The Hartree–Fock weight in PS, from energy moments

PS has a bond of 1.90 Å, with z pointing from P to S. Ĥ is the Coulomb Hamiltonian of 11 electrons (20 more are frozen) in 8 orbitals: 7σ² 8σ² 9σ² 3π⁴ 4π¹ of Hartree–Fock (ROHF) in cc-pVTZ, and the 2 virtual combinations closest to the STO-3G space. Its rounded integrals define a finite-basis problem, not the continuum one. Energies are in mEh, with totals counted from E(ROHF) = −738.282 Eh. The spin-averaged Fock levels are 7σ −1004 (67% on S), 8σ −688 (58% on P), 9σ −458 (53% on P), 3π −433/−418, 4π −135/77 and 10σ 395 (56% on P). Percentages are uncertified weights of orbitals on atoms and, below, of vectors in excitations i → a of the ROHF determinant (only the largest are listed).

ψ is the lowest of 252 ²B₁ states (in C₂v), with energy E₀. Bound w = |⟨Φ|ψ⟩|², for the ROHF determinant Φ, from its Lanczos coefficients a_k (diagonal) and b_k, which encode its energy moments, and a sharp floor under the second level. Bounds are rounded outwards. Widths are taken from the printed bounds; other table entries, intermediate steps and diagnostics use unrounded values.

As exceptions, (V/D)², the share of the variance and the share of the slack come from the printed numbers.

The second ²B₁ level (93% 3π → 4π), rounded down, is β = 100. A verified Cholesky factorization of Ĥ − β plus a rank-one term proves that only ψ lies below it (this step needs the whole matrix, and is not timed below). So w is Φ's whole weight below 100. These are the heaviest excitations in ψ, each with the norm V and mean energy D of its part of ĤΦ, and the first-order weight (V/D)² (all uncertified):
excitation | coupling V | energy D | (V/D)² | weight in ψ
3π² → 4π² | 123 | 653 | 0.035 | 0.029
9σ 3π → 4π 10σ | 141 | 973 | 0.021 | 0.013
3π → 4π | 7 | 177 | 0.0016 | 0.0073
8σ² → 4π² | 64 | 969 | 0.0044 | 0.0030
7σ 3π → 4π 10σ | 79 | 1455 | 0.0029 | 0.0026

Their V² make up 71% of the variance, b₁² = 253.10². With a₁ = 0, Cantelli's inequality gives w ≥ 100²/(100² + 253.10²) ≈ 0.135. Next, a₂ = 1282.20, so the Ritz values are 641.1 ∓ √(641.1² + 253.10²) = −48.15 and 1330.35. As E₀ is below the first, averaging (Ĥ − 1330.35)² in Φ gives w ≤ (253.10² + 1330.35²)/1378.50² ≈ 0.966 (Gauss). For the other side, the pivots of the Lanczos matrix minus β start from d₁ = −100, with d₂ = 1282.20 − 100 + 253.10²/100 = 1822.8. Closing the chain with a* = β + b₂²/d₂ = 100 + 571.63²/1822.8 = 279.3 makes β an eigenvalue, with the levels −113.6, 100 and 1575 (Gauss–Radau) and the lowest eigenvector (1, −0.4488, 0.6530). No spectrum with these moments has less weight below β (Chebyshev–Markov–Stieltjes), so w ≥ 1/(1 + 0.4488² + 0.6530²) ≈ 0.614.

Repeating this for 10 steps (0.4 ms to find a_k and b_k), the lowest levels also enclose E₀ (Lehmann, Ritz). The last column uses the uncertified w = 0.93389:
k | a_k | b_k | d_k | a* | E₀ ≥ | E₀ ≤ | w ≥ | w ≤ | width/(1 − w)
1 | 0 | 253 | −100 | −541 | −640.7 | 0 | 0.135 | 1 | 13
2 | 1282 | 572 | 1823 | 279 | −113.6 | −48.1 | 0.614 | 0.966 | 5.3
3 | 1848 | 869 | 1569 | 582 | −69.7 | −54.9 | 0.836 | 0.952 | 1.8
4 | 2050 | 1114 | 1469 | 946 | −62.0 | −56.8 | 0.895 | 0.945 | 0.76
5 | 2283 | 1100 | 1337 | 1005 | −59.8 | −57.6 | 0.916 | 0.941 | 0.38
6 | 2293 | 970 | 1288 | 830 | −58.89 | −58.08 | 0.927 | 0.938 | 0.17
7 | 1758 | 819 | 928 | 823 | −58.60 | −58.27 | 0.9308 | 0.9358 | 0.076
8 | 1952 | 1045 | 1129 | 1068 | −58.50 | −58.35 | 0.9323 | 0.9349 | 0.039
9 | 2163 | 957 | 1095 | 936 | −58.450 | −58.387 | 0.9331 | 0.9344 | 0.020
10 | 2137 | 988 | 1200 | 914 | −58.429 | −58.402 | 0.93354 | 0.93411 | 0.0086

At k = 3, 84% of the slack is in the lower bound, whose spectrum puts 0.13 at 100. The true second level has 0.00029, and the heaviest excited levels have 0.0056 at 241 (85% 3π → 4π), 0.0055 at 487 (74% 3π² → 4π²) and 0.0083 at 869 (23% 9σ 3π → 4π 10σ), uncertified. Lowering β to 21 or −27 would leave w ≥ 0.626 or 0.190. Knowing E₀ = −58.41 would give Eckart's w ≥ 100/158.41 ≈ 0.631, and Gordon's w ≤ 1/(1 + (58.41/253.10)²) ≈ 0.950, and then [0.889, 0.941] at k = 2, [0.921, 0.938] at k = 3 and [0.9288, 0.9354] at k = 4.

Varying P–S, with new orbitals each time:
P–S | b₁ | a₂ | b₂ | β | w ≥ (Cantelli) | w at k = 2 | w later | heaviest excitation
1.70 Å | 241 | 1446 | 609 | 164 | 0.316 | [0.776, 0.975] | [0.9541, 0.9574] at k = 6 | 2.1% 3π² → 4π²
1.90 Å | 253 | 1282 | 572 | 100 | 0.135 | [0.614, 0.966] | [0.9308, 0.9358] at k = 7 | 2.9% 3π² → 4π²
2.20 Å | 264 | 1077 | 541 | 26 | 0.009 | [0.289, 0.949] | [0.8738, 0.8777] at k = 10 | 4.5% 3π² → 4π²
2.60 Å | 240 | 874 | 505 | −40 | none | [0.012, 0.939] | [0.6485, 0.6527] at k = 14 | 15% 3π → 4π
3.00 Å | 172 | 899 | 340 | −61 | none | [0, 0.968] | [0.1501, 0.1537] at k = 20 | 47% 9σ 3π → 4π 10σ

So w falls at each step from 1.70 Å to 3.00 Å.